Beyond T2 with three-electron density matrices: H₃NOH⁺ with N–O at 2 Å, (6e, 6o)

The model geometry is Cs, with these bond lengths in Å: N–O 1.38; N–H1, N–H2 1.03; N–H3 1.03; O–H4 0.97. Angles: H3–N–O 105°, H1–N–O 113°, H4–O–N 109°. Dihedrals: H1–N–O–H4 63°, H3–N–O–H4 180°. From there N–O is set to 2 Å, the pieces moving rigidly. H is the Coulomb Hamiltonian of 6 electrons in the 6 natural orbitals of a ¹A′ CASSCF/cc-pVDZ solution, with 6 inner orbitals (4 a′, 2 a″) kept full. This finite model is defined by its integrals in double precision, and its lower bounds say nothing about the continuum.

Orbitals (Cs labels; main atomic weights):
1 (a′): σ(N–H3); N 2p 51%, H3 1s 30%
2 (a′): σ(O–H4); O 2p 64%, H4 1s 27%
3 (a′): σ(N–O); N 2p 49%, O 2p 44%
4 (a′): σ*(N–O); O 2p 56%, N 2p 37%
5 (a′): σ*(O–H4); H4 1s 61%, O 2p 20%, non-valence 10%
6 (a′): σ*(N–H3); H3 1s 62%, N 2p 24%

The determinant Φ with occupations |222000⟩ lies at −131.2078 hartree. E is H's lowest singlet eigenvalue, in millihartree (mEh) from there, and −E will be called the correlation energy. How much of the gap that the two-electron conditions leave do the four three-electron conditions close, and which of them matter?

Energy bounds are rounded outwards (lower ones down, upper ones up). The gaps and percentages that follow come from the printed numbers.

⟨H⟩ is linear in the one- and two-electron density matrices (the moments), so its minimum under conditions that every state obeys is a lower bound, here certified in interval arithmetic. The minimizing moments are called the optimum. With annihilators a, occupations n = a†a and their total N, ⟨B†B⟩ ≥ 0 for any linear combination B of monomials aa (D), a†a† (Q) or a†a (G). For aaa (T1) or a†aa (T2), the three-electron terms cancel in ⟨B†B + BB†⟩ ≥ 0. The moments are spin-invariant, and obey the sum rules ⟨X(N − 6)⟩ = ⟨XS_z⟩ = 0 for X = 1 or a†a.

Full CI (175 ¹A′ functions) gives a state Ψ with the leading weights |222000⟩ 0.859, |220200⟩ 0.117, |202020⟩ 0.0075, |022002⟩ 0.0063, |211110⟩ 0.0027, |121101⟩ 0.0023. Ψ proves E ≤ −139.3739 and is numerically exact, so a lower bound's gap to that is its own slack. With two-electron moments alone:
conditions | E ≥ | gap | gap over −E | seconds
DQG | −144.95 | 5.5761 | 4.0% | 0.2
DQG+T1 | −140.884 | 1.5101 | 1.1% | 0.3
DQG+T1+T2 | −139.4945 | 0.1206 | 0.087% | 1.8

T1 and T2 each ask only that a sum of two squares be positive. With three-electron moments as further unknowns, each square can be held positive alone: ⟨B†B⟩ ≥ 0 for B of type aaa (D3) and a†a†a† (Q3), which add up to T1, and a†aa (E3) and a†a†a (F3), which add up to T2. The sum rules, now also with X = a†a†aa, tie the 20 electron triples to the 15 pairs. The unknowns grow from 372 to 3,067, and the new conditions are matrices of these sizes, by spatial symmetry.
operators | a′
D3, Q3, spin 1/2 | 70
D3, Q3, spin 3/2 | 20
E3, F3, spin 1/2 | 216
E3, F3, spin 3/2 | 90

Each line below adds some of them to DQG+T1+T2. An eigenvalue is the least value of a condition's mean square over B with coefficients of norm 1, and the last column has those below −10⁻⁵ of the conditions left out, at the optimum found. That optimum is uncertified. Its three-electron moments do not enter ⟨H⟩ and need not be unique, so one violated inequality can sometimes be mended at no cost, even where the whole condition cannot.
added | E ≥ | gap over −E | share of the DQG+T1+T2 gap closed | seconds | eigenvalues
D3 and Q3 | −139.4942 | 0.086% | 0.2% | 25 | E3 −0.0018, F3 −0.0019
E3 | −139.3843 | 0.0075% | 91% | 32 | Q3 −0.00021, F3 −0.00023
F3 | −139.3794 | 0.0039% | 95% | 28 | D3 −0.00011, E3 −0.00012
E3 and F3 | −139.3767 | 0.0020% | 98% | 34 | –
all four | −139.3758 | 0.0014% | 98% | 38 | –

With D3 and Q3, the optimum violates F3, for example on orbitals 1 [σ(N–H3)], 2 [σ(O–H4)] and 6 [σ*(N–H3)]. Take B₁ = a†₂↑a†₆↑a₁↓ and B₂ = a†₁↑a†₂↑a₆↓.
rounded mean of | Ψ | optimum
B₁†B₁ = n₁↓(1−n₂↑)(1−n₆↑) = n₁↓ − n₁↓n₂↑ − n₁↓n₆↑ + n₁↓n₂↑n₆↑ | 0.01051 | 0.01056
B₂†B₂ = (1−n₁↑)(1−n₂↑)n₆↓ | 0.00010 | 0.00005
B₁†B₂ = (1−n₂↑)a†₁↑a†₁↓a₆↓a₆↑ | −0.00098 | −0.00097
In the last column the cross term's size exceeds the Cauchy–Schwarz limit √(0.01056×0.00005) = 0.00073. For B = B₁ + 8B₂, ⟨B†B⟩ = 0.01056 + 64×0.00005 − 16×0.00097 = −0.00176, against 0.00123 in Ψ. T2 lets this pass, because the optimum's ⟨BB†⟩ is about 61, which makes up for it. Imposing this 2×2 block alone gains next to nothing.

The optima can be compared with Ψ. In this selection, n with no arrow counts both spins.
rounded mean of | Ψ | all four | DQG+T1+T2 | DQG
n₁ | 1.980 | 1.980 | 1.980 | 1.978
n₂ | 1.977 | 1.977 | 1.977 | 1.973
n₃ | 1.754 | 1.754 | 1.755 | 1.754
n₄ | 0.246 | 0.246 | 0.246 | 0.247
n₅ | 0.022 | 0.022 | 0.023 | 0.025
n₆ | 0.020 | 0.020 | 0.020 | 0.022
a†₄↑a†₄↓a₃↓a₃↑ | −0.323 | −0.323 | −0.323 | −0.324
a†₅↑a†₅↓a₂↓a₂↑ | −0.093 | −0.093 | −0.093 | −0.098
a†₆↑a†₆↓a₁↓a₁↑ | −0.086 | −0.086 | −0.086 | −0.089

So −139.3758 ≤ E ≤ −139.3739. The three-electron conditions divide the gap by about 0.1206/0.0019 = 63, for 21 times the run time.